Exactly solvable pieces for the mixed-spin (3/2, 5/2) Heisenberg model on a partly triangle-decorated martini lattice, J = (−1, 1/2, 3/4, 1/2)

Spins 3/2 (A and B sites) and 5/2 (C sites) sit on the infinite martini lattice with an extra site joined to both ends of each bond of one kind. Its 2D cell has seven sites (A, B1 to B3, C1 to C3), and B2(−1,1) is B2 shifted by (−1,1) cells. Each cell's twelve bonds form four symmetry classes:
class 1, J₁ = −1: B1–B2(−1,1), B1–B3(0,1), B2–B3(1,0) (original bonds, making triangles)
class 2, J₂ = 1/2: A–B1, A–B2, A–B3 (original bonds, making three-arm stars)
class 3, J₃ = 3/4: B1–C1, B2–C2, B3–C3 (making dimers)
class 4, J₄ = 1/2: A–C1, A–C2, A–C3 (making three-arm stars)
H = Σ J Sᵢ·Sⱼ counts each bond once, with ħ = 1. Bound the ground-state energy per site, e.

Decimal bounds are rounded outwards (lower ones down, upper ones up). Gaps and percentages come from the printed numbers.

Let cₖ be the mean of ⟨S·S⟩ over class k. The classes have 3/7, 3/7, 3/7 and 3/7 bonds per site, so e = −(3/7)c₁ + (3/14)c₂ + (9/28)c₃ + (3/14)c₄. An operator inequality on a small piece, averaged over its symmetry copies, constrains c₁, c₂, c₃ and c₄ in any state. Minimizing e under such constraints gives a lower bound. A piece's sites are numbered as listed, and a sum of spins shares its letter with its quantum number.

Single bonds allow −15/4 ≤ c₁, c₂ ≤ 9/4 for spins 3/2 and 3/2 and −21/4 ≤ c₃, c₄ ≤ 15/4 for spins 3/2 and 5/2, so e ≥ −513/112, with the optimum c = (9/4, −15/4, −21/4, −21/4).

Stars.
(a) On the two-arm star {B1, A, C1}, K = S₂+S₃ and T = S₁+K give S₁·K = (1/2)T(T+1) − (1/2)K(K+1) − 15/8, with minimum −15/2 at (K, T) = (4, 5/2) (next −6 at (3, 3/2), then −9/2 at (2, 1/2)). Its bonds 1–2 (class 2) and 1–3 (class 3) give c₂ + c₃ ≥ −15/2, which the last optimum's −9 violates.
(b) On the three-arm star {A, C1, C2, C3}, K = S₂+S₃+S₄ and T = S₁+K give S₁·K = (1/2)T(T+1) − (1/2)K(K+1) − 15/8, with minimum −51/4 at (K, T) = (15/2, 6) (next −45/4 at (13/2, 5), then −39/4 at (11/2, 4)). Its three bonds of class 4 give 3c₄ ≥ −51/4, which the last optimum's −63/4 violates.
By c₁ ≤ 9/4, c₃ ≥ −21/4, (a) and (b), e = (3/7)(−c₁) + (3/28)c₃ + (3/14)(c₂ + c₃) + (1/14)(3c₄) ≥ −27/28 − 9/16 − 45/28 − 51/56 = −453/112, now at c = (9/4, −9/4, −21/4, −17/4).

Simplices.
(c) On the triangle {A, B1, C1}, T = S₁+S₂+S₃ gives S₁·S₂ + S₁·S₃ + S₂·S₃ = (1/2)T(T+1) − 65/8, with minimum −31/4 at T = 1/2 (next −25/4 at 3/2, then −15/4 at 5/2). Its bonds 1–2 (class 2), 2–3 (class 3) and 1–3 (class 4) give c₂ + c₃ + c₄ ≥ −31/4, which the last optimum's −47/4 violates.
By c₁ ≤ 9/4, c₃ ≥ −21/4 and (c), e = (3/7)(−c₁) + (3/28)c₃ + (3/14)(c₂ + c₃ + c₄) ≥ −27/28 − 9/16 − 93/56 = −51/16, now at c = (9/4, 7/4, −21/4, −17/4).

Pieces with weighted inner bonds.
(d) On the three-triangle windmill {A, B1, C1, B2, C2, B3, C3}, K = S₂+S₃, L = S₄+S₅, M = S₆+S₇, N = K+L+M and T = S₁+N give 4S₁·N + 3S₆·S₇ + 3S₄·S₅ + 3S₂·S₃ = 2T(T+1) − 2N(N+1) + (3/2)M(M+1) + (3/2)L(L+1) + (3/2)K(K+1) − 255/4, with minimum −285/4 at (K, L, M, N, T) = (1, 1, 1, 3, 3/2), (1, 1, 2, 4, 5/2), (1, 2, 2, 5, 7/2) and (2, 2, 2, 6, 9/2) (next −273/4), up to swapping like groups of sites. Its bonds 1–2, 1–4, 1–6 (class 2), 2–3, 4–5, 6–7 (class 3) and 1–3, 1–5, 1–7 (class 4), counted with their weights, give 12c₂ + 9c₃ + 12c₄ ≥ −285/4, which the last optimum's −309/4 violates.
By c₁ ≤ 9/4, c₃ ≥ −21/4 and (d), e = (3/7)(−c₁) + (9/56)c₃ + (1/56)(12c₂ + 9c₃ + 12c₄) ≥ −27/28 − 27/32 − 285/224 = −345/112, now at c = (9/4, 9/4, −21/4, −17/4).

Trial states give upper bounds.
Put C1, C2 and C3 down and A, B1, B2 and B3 up in every cell. Then 0 of 3, 0 of 3, 3 of 3 and 3 of 3 bonds are antiparallel, so c = (9/4, 9/4, −15/4, −15/4) and e ≤ −279/112 < −2.4910.
On each antiparallel bond, with i up and j down, now apply exp(−2iθ SˣᵢSʸⱼ), and write s = sin θ, u = cos θ. These gates commute, and a partner of spin S shortens a site's mean spin by u^(2S). Summing 2S over a site's partners gives m = 15 (A), 5 (B1, B2, B3) and 6 (C1, C2, C3). With g = uᵐ⁻¹, a gated bond's ⟨S·S⟩ is multiplied by gᵢgⱼ + s(gᵢ + gⱼ), and any other's by u^(2S) for each partner that its ends don't share:
  c₁ = (9/4)u¹⁰
  c₂ = (9/4)u¹⁰
  c₃ = −(15/4)u⁹ − (15/4)su⁴ − (15/4)su⁵
  c₄ = −(15/4)u¹⁹ − (15/4)su⁵ − (15/4)su¹⁴
At s = 0.12, c ≈ (2.0926, 2.0926, −4.3842, −4.1078) and e ≤ −2.7378.
Or isolate the three-triangle windmill {A, B1, C1, B2, C2, B3, C3}, repeated in every cell. Rotation-averaged ground states make all other bonds vanish. On {A, B1, C1, B2, C2, B3, C3}, K = S₂+S₃, L = S₄+S₅, M = S₆+S₇, N = K+L+M and T = S₁+N give (1/2)S₁·N + (3/4)S₆·S₇ + (3/4)S₄·S₅ + (3/4)S₂·S₃ = (1/4)T(T+1) − (1/4)N(N+1) + (3/8)M(M+1) + (3/8)L(L+1) + (3/8)K(K+1) − 15, with minimum −237/16 at (K, L, M, N, T) = (1, 1, 1, 3, 3/2). So e ≤ (−237/16)/7 = −237/112 < −2.1160.

Each row keeps the pieces above it, except in the last column. Gaps run from the exact fractions above to the −2.7378 of the gated state, relative to its magnitude.
pieces added | inequalities kept for these pieces (the strongest for each left side) | e ≥ | gap | e ≥ from these and single bonds
single bonds | 8 | −4.5804 | 67% | −4.5804
stars | 16 | −4.0447 | 48% | −4.0447
simplices | 2 | −3.1875 | 16% | −3.1875
pieces with weighted inner bonds | 95 | −3.0804 | 13% | −3.0804
Of the inequalities kept in all rows together, 109 aren't printed above, as no bound in the table needs them.

So −3.0804 ≤ e ≤ −2.7378. The gated state leaves slack 0.1574 in c₁ ≤ 9/4, 0.8658 in c₃ ≥ −21/4 and 7.6098 in (d). Multiplied by 3/7, 9/56 and 1/56, that is 19.7%, 40.6% and 39.7% of the gap of 0.3426. With e ≤ −2.7378, the inequalities above force c₁ ≥ 1.450; c₃ ≤ −3.118; −4.250 ≤ c₄ ≤ 1.849.

Varying J₄ alone also uses:
  2c₂ + 2c₃ + c₄ ≥ −49/4, from weights 2 (1–2, 1–3) and 1 (2–3) on the triangle {B1, A, C1}
  8c₂ + 8c₃ + 3c₄ ≥ −195/4, from weights 8 (1–2, 1–3) and 3 (2–3) on the triangle {B1, A, C1}
The bound is then a broken line:
J₄ | optimal c | e ≥
0 to 3/16 | (9/4, −9/4, −21/4, 15/4) | −351/112 + (45/28)J₄
3/16 to 1/4 | (9/4, −3/4, −21/4, −1/4) | −45/16 − (3/28)J₄
1/4 to 1/2 | (9/4, 1/4, −21/4, −9/4) | −291/112 − (27/28)J₄
1/2 to 2 | (9/4, 9/4, −21/4, −17/4) | −243/112 − (51/28)J₄